3 + 12 unequal charges on the sphere S² with the Coulomb repulsion 1/r

15 classical particles lie on the unit sphere in ℝ³: 3 of kind A with charge q = 1 and 12 of kind B with charge q = 3. A pair at chord distance r has the energy qq′ times 1/r. Enclose the lowest total energy E₀.

Bounds are rounded outwards (lower ones down, upper ones up). Unless stated otherwise, gaps come from the printed bounds, and shares of the gap are rounded so that they add up.

With t = x·y = 1 − r²/2, two unit charges have f(t) = 1/(2 − 2t)^(1/2). The zonal polynomials of S² are P₁ = t, P₂ = (3t² − 1)/2, P₃ = (5t³ − 3t)/2, P₄ = (35t⁴ − 30t² + 3)/8, … By the addition theorem, Σ_ij z_i z_j P_k(t_ij) ≥ 0 for any weights z.

First take z = q. Then any h = Σ c_k P_k ≤ f with c₁, c₂, … ≥ 0 gives E₀ ≥ [1521c₀ − 111h(1)]/2, as Σq = 39 and Σq² = 111. That is the Delsarte–Yudin problem for M = 507/37 ≈ 13.703 equal particles. If their low multipoles vanished, a particle's partners would have Σ t^j = M⟨t^j⟩ − 1, with the uniform average ⟨t^j⟩, that is −1, 3.5676, −1, 1.7405, −1, 0.9575, … The best h of degree m touches f at the nodes t of their Gauss or Radau rule, with weights w, and proves 55.5 Σ w f. The table uses the unrounded t and w.
m | t (w) | f(t) | lower bound
1 | −0.079 (12.7) | 0.6808 | 479.9
2 | −1 (3.11), 0.219 (9.6) | 0.5000, 0.8003 | 512.4
3 | −0.628 (6.06), 0.422 (6.65) | 0.5542, 0.9297 | 529.24
4 | −1 (1.26), −0.405 (6), 0.494 (5.44) | 0.5000, 0.5965, 0.9937 | 533.83
5 | −0.866 (2.4), −0.286 (5.26), 0.514 (5.03) | 0.5176, 0.6234, 1.015 | 534.74

A single h touches f at the same t for all pairs, whatever their charges. Instead give pairs of the kinds a and b their own h_ab = c_ab + Σ G_k[a, b] P_k ≤ f. If the matrices G_k are positive semidefinite, each multipole term T_k = ½ Σ_ij q_i q_j G_k[a_i, a_j] P_k(t_ij) is nonnegative, and E is a constant plus Σ_pairs qq′(f − h_ab) + Σ T_k. A certificate of degree 4, checked in interval arithmetic, is
h_AA = 0.84905 + 0.6389 P₁ + 0.4304 P₂ + 0.2733 P₃ + 0.1325 P₄
h_AB = 0.84872 + 0.5861 P₁ + 0.3574 P₂ + 0.1897 P₃ + 0.0696 P₄
h_BB = 0.83599 + 0.5377 P₁ + 0.2968 P₂ + 0.1317 P₃ + 0.0366 P₄
The G_k pass an exact positivity test, with determinants 2.3×10⁻⁵, 8.0×10⁻⁶, 7.5×10⁻⁶, 5.3×10⁻⁶. The constant is qq′c_ab for each pair, less ½q² Σ_k G_k[a, a] for each particle:
E₀ ≥ 3 × 0.84905 + 108 × 0.84872 + 594 × 0.83599 − 1.5 × 1.4751 − 54 × 1.0028 = 534.42312.

Semidefinite programs give the best certificates. The middle columns are the dual optimum's nearest shell with at least 0.05 partners, as t (partners), and are uncertified.
degree | A around A | A around B | B around B | lower bound | seconds
1 | 0.022 (2) | −0.031 (3) | −0.088 (11) | 480.0 | 0.08
2 | 0.362 (2) | 0.288 (2.21) | 0.205 (8.34) | 512.6 | 0.1
4 | 0.717 (1.66) | 0.605 (1.09) | 0.467 (4.89) | 534.45 | 0.2
5 | 0.793 (1.14) | 0.654 (0.92) | 0.482 (4.62) | 535.719 | 0.3
6 | 0.796 (0.77) | 0.657 (0.96) | 0.482 (4.6) | 535.729 | 0.3
10 | 0.786 (0.15) | 0.663 (1.03) | 0.487 (4.41) | 535.870 | 0.5
18 | 0.788 (0.16) | 0.663 (1.03) | 0.487 (4.41) | 535.870 | 1.0

The best of 800 numerical descents (point group Cs) has its nearest pairs in these ranges (up to four in a row).
pairs | t (partners) | energy of all such pairs
A around A | 0.78 (1.33), 0.32 (0.67) | 3.854
A around B | 0.72 to 0.65 (0.75), 0.2 (0.17), 0.11 to 0.09 (0.33), 0.02 to 0.01 (0.25) | 85.694
B around B | 0.56 to 0.42 (4.33), 0.3 (0.33), 0.05 (0.33), −0.29 to −0.51 (4.17) | 446.697
So 535.870 ≤ E₀ ≤ 536.245. Relative to the correlation energy (the 168.8 saved over random positions), the gap is 0.89% with a single h of degree 5, and with matrices 33% at degree 1, 14% at 2, 1.1% at 4, 0.31% at 5, 0.31% at 6, 0.22% at 10 and 0.22% at 18.

From unrounded values, the last gap comes from f − h on BB pairs (24%), f − h on AB pairs (20%), T₅ (18%), f − h on AA pairs (10%) and other terms, each no larger (28% in all). In the degree-18 certificate, the top eigenvectors of G₁, G₂, …, times the charges, weight a B 2.69, 2.4, 1.97, 1.55, 0.93 times as much as an A, against the charge ratio 3.